Certified correlations of a spin-(½, 1, ½, ½) Heisenberg strip with four sites and two squares per cell

Each cell n ∈ ℤ has spins aₙ, bₙ, cₙ and dₙ of lengths ½, 1, ½ and ½ (ħ = 1), and

H = Σₙ [aₙ·bₙ + bₙ·dₙ + aₙ·cₙ + cₙ·dₙ + bₙ·bₙ₊₁ + dₙ·aₙ₊₁].

Bound the mean of O = bₙ·bₙ₊₁, averaged over n, in every ground state, and then other correlations.

Bounds, including those on probabilities, are rounded outwards (lower ones down, upper ones up). Widths and probabilities come from the printed bounds.

The spectrum of O runs from −2 to 1. A matrix-product state of bond dimension χ = 48 has energy at most U = −3.6321 per cell. A ground state of H is a trial state for H + tΣₙO, so if that operator's energy is at least L(t), then t⟨O⟩ ≥ L(t) − U.

For t = −1, that operator is the sum of the translates of

K = 0.1 a₁·b₁ + 0.9 a₂·b₂ + b₁·d₁ + 0.1 a₁·c₁ + 0.9 a₂·c₂ + c₁·d₁ + d₁·a₂.

The lowest sectors of K begin at −2.658 for total spin ½, −2.553 for 3/2 and −2.329 for 5/2. So ⟨O⟩ ≤ (−2.658 + 3.6321)/(−1) ≤ −0.974.

Averaged over translations, any state's density matrix on the consecutive sites b₁, c₁, d₁, a₂, b₂, c₂, d₂, a₃, b₃ (written b₁…b₃) has equal marginals on its first and last five spins. Minimizing the energy over all such matrices, at round values of t picked with hindsight from the optimization below, gives:

t | L(t) | ⟨O⟩
−2 | −3.118 | ≤ −0.257
−1 | −2.639 | ≤ −0.993
−0.5 | −3.173 | ≤ −0.918
1 | −5.121 | ≥ −1.489
2 | −6.515 | ≥ −1.442
5 | −10.830 | ≥ −1.440

With t optimized for each side, and shown rounded, the interval closes as follows. A longer cluster gave a lower L(0) and is left out. Each row rests on separate certificates, which are not printed. At infinite t, H drops out, which leaves a bound on O alone, such as an end of its spectrum. Any |t| of 100 or more is also shown as infinite. Widths are fractions of the operator's spectral range.

best cluster tried of each length, by L(0) | L(0) | best t (lower, upper) | ⟨O⟩ | width | time
a₁…b₂ | −4.295 | ∞, −1.043 | −2 to −0.920 | 36% | 0.2 s
a₁…c₂ | −4.125 | 8.0, −1.083 | −1.987 to −0.981 | 34% | 0.2 s
a₁…d₂ | −4.125 | 8.0, −1.084 | −1.987 to −0.981 | 34% | 0.4 s
b₁…b₃ | −3.788 | 3.1, −0.899 | −1.436 to −0.996 | 15% | 1 s

Without any U, b₁…b₃ allows −1.501 to 1; with U = −2.74999 (χ = 1), −1.501 to −0.177; with U = −3.195 (χ = 2), −1.494 to −0.584; with U = −3.555 (χ = 4), −1.455 to −0.916; with U = −3.607 (χ = 8), −1.443 to −0.969.

The same method bounds other means. The last two columns, from the density matrix that gives L(0) and from the trial state, are uncertified.

operator | spectral range | proved on b₁…b₃ | width | at L(0) | trial state
aₙ·bₙ | 1.5 | −0.877 to −0.367 | 34% | −0.661 | −0.646
aₙ·cₙ | 1 | −0.626 to −0.207 | 42% | −0.439 | −0.434
bₙ·bₙ₊₁ | 3 | −1.436 to −0.996 | 15% | −1.278 | −1.168
dₙ·aₙ₊₁ | 1 | −0.515 to −0.107 | 41% | −0.318 | −0.306
bₙ·cₙ | 1.5 | 0.251 to 0.5 | 17% | 0.463 | 0.453
cₙ·aₙ₊₁ | 1 | 0.005 to 0.25 | 25% | 0.197 | 0.188
dₙ·bₙ₊₁ | 1.5 | 0.237 to 0.5 | 18% | 0.436 | 0.413
aₙ·dₙ | 1 | 0.115 to 0.25 | 14% | 0.236 | 0.234
cₙ·bₙ₊₁ | 1.5 | −0.692 to −0.097 | 40% | −0.414 | −0.385

These averages over n have consequences. The spins aₙ and bₙ add up to ½ with mean probability 57.8 to 91.8%.